Lower bounds from spin-reflection positivity for a C₁₂H₁₀ hydrocarbon with one square and one hexagon in the Hubbard model

The molecule is C₁₂H₁₀, with the SMILES C=CC(=C)c1ccc2c(c1)C=C2. Its 12 carbons, numbered in that order, have one π orbital each, and the 13 bonds are 1–2–3–4, 5–6–7–8–9–10, 11–12, 3–5, 5–10, 8–12 and 9–11. The Hamiltonian is H = −Σ tᵢⱼhᵢⱼ + U Σ nᵢ↑nᵢ↓, where hᵢⱼ = Σσ (c†ᵢσ cⱼσ + h.c.) hops along a bond. The hopping tᵢⱼ is 1.1 on 1–2 and 3–4, 0.9 on 2–3 and 3–5, and 1 on the other bonds, with U = 2.

E(M) is the lowest energy of this finite lattice model with 12 π electrons and Sᶻ = M, that is, with total spin at least M. We certify these energies and the spin gap.

Bounds are rounded outwards (lower ones down, upper ones up), unless marked ≈. Differences and percentages come from the printed numbers, and errors marked < are rounded up.

Atoms 1, 3, 6, 8, 10 and 11 form one sublattice, against six in the other, and we start from half the difference, M = 0. Exchange particles and holes for the down spins, with a sign on one sublattice. A state becomes a 924×924 matrix W, indexed by the occupations a of six up electrons and b of six down holes. H acts as L(W) = TW + WT + D∘W, where T is the spinless hopping, ∘ multiplies entries, and D(a, b) = 12 − 2a·b. The cross term is minus a Gram matrix.

Replacing a Hermitian W by |W| can't raise that term and changes no other, so some lowest state has W₀ ⪰ 0 (Lieb). If W ≻ 0 and L(W) ⪰ eW, then E(0) tr(W₀W) = tr(W₀L(W)) ≥ e tr(W₀W). This matrix form of Barta's bound needs only 924×924 factorizations for 853,776 amplitudes. The Hückel levels are ±2.395, ±1.928, ±1.344, ±1.096, ±0.722 and ±0.246. W = 1 has L(W) = 2T, so the lowest six give e ≈ 2×(−7.731) = −15.462. The best determinant found gives −9.61090 and a converged Lanczos vector −10.47664. Errors below are measured from the latter, as shares of the correlation energy between the two, 0.86574.

The matrix exp(−βT) is a projected spin-density-wave state, and multiplying its entries by exp(−gD), a Gutzwiller factor, keeps it positive. With tr W² = 1 and δ = 10⁻⁷ added to the diagonal, the largest e and the Rayleigh quotient bracket E(0) (a dash is below −100):

β | g = 0 | g = 0.05 | g = 0.1 | g = 0.2 | g = 0.3
0.3 | [−12.4, −6.5] | [−12.6, −6.1] | [−12.8, −5.7] | [−13.2, −4.9] | [−13.5, −4.1]
0.5 | [−11.42, −8.4] | [−11.6, −8.2] | [−11.9, −7.8] | [−12.3, −7.0] | [−12.7, −6.1]
0.7 | [−27, −9.3] | [−11.6, −9.2] | [−11.23, −9.0] | [−11.7, −8.4] | [−12.1, −7.6]
1.5 | [–, −9.75] | [−45, −10.04] | [−21, −10.20] | [−11.11, −10.18] | [−11.28, −9.75]
3 | [–, −9.58] | [−64, −9.96] | [−34, −10.22] | [−23, −10.397] | [−18.8, −10.13]
10 | [–, −9.4] | [–, −9.86] | [–, −10.13] | [–, −10.33] | [−75, −10.10]

The best lower bound here, at β = 1.5 and g = 0.2, errs by 73%, and the best upper bound, at β = 3 and g = 0.2, by 9.2%. The latter state's own lower bound is worse than that of W = 1. Lanczos vectors grown from W = 1 needn't be positive, so δ is tuned for their lower bounds.

steps | least eigenvalue of W | δ | E(0) ≥ | error | E(0) ≤ | error
4 | −0.04 | 0.1 | −12.82 | 271% | −8.173 | 266%
8 | −0.01 | 0.1 | −11.20 | 84% | −10.134 | 40%
12 | −0.01 | 0.1 | −12.46 | 229% | −10.445 | 3.7%
16 | −0.002 | 0.1 | −13.32 | 328% | −10.4744 | 0.26%
24 | −3×10⁻⁵ | 3×10⁻⁴ | −11.12 | 74% | −10.47663 | 0.0012%
32 | −5×10⁻⁷ | 10⁻⁵ | −10.513 | 4.2% | −10.47664 | <0.002%

After 78 Lanczos steps, W's eigenvalues begin 0.865, 0.307, 0.200, 0.160 and 0.145, and 18 of the 924 are below 10⁻⁷. With δ = 10⁻⁹ it proves −10.47665 ≤ E(0) ≤ −10.47664, in 10 s. Other sectors go the same way.

M | size of W | free electrons | E(M) ≥ | E(M) ≤ | E(M) − E(M − 1)
0 | 924 | −15.462 | −10.4767 | −10.4766 | –
1 | 792 | −14.970 | −10.1239 | −10.1238 | [0.3527, 0.3529]
2 | 495 | −13.526 | −9.1249 | −9.1248 | [0.9989, 0.9991]
3 | 220 | −11.334 | −7.6270 | −7.6268 | [1.4978, 1.4981]
4 | 66 | −8.646 | −5.8528 | −5.8527 | [1.7740, 1.7743]
5 | 12 | −4.790 | −3.2394 | −3.2393 | [2.6133, 2.6135]
6 | 1 | 0.000 | 0.0000 | 0.0000 | [3.2393, 3.2394]

So the ground state is a singlet, and the lowest state of higher spin is 0.3527 to 0.3529 above it, against 0.492 for free electrons.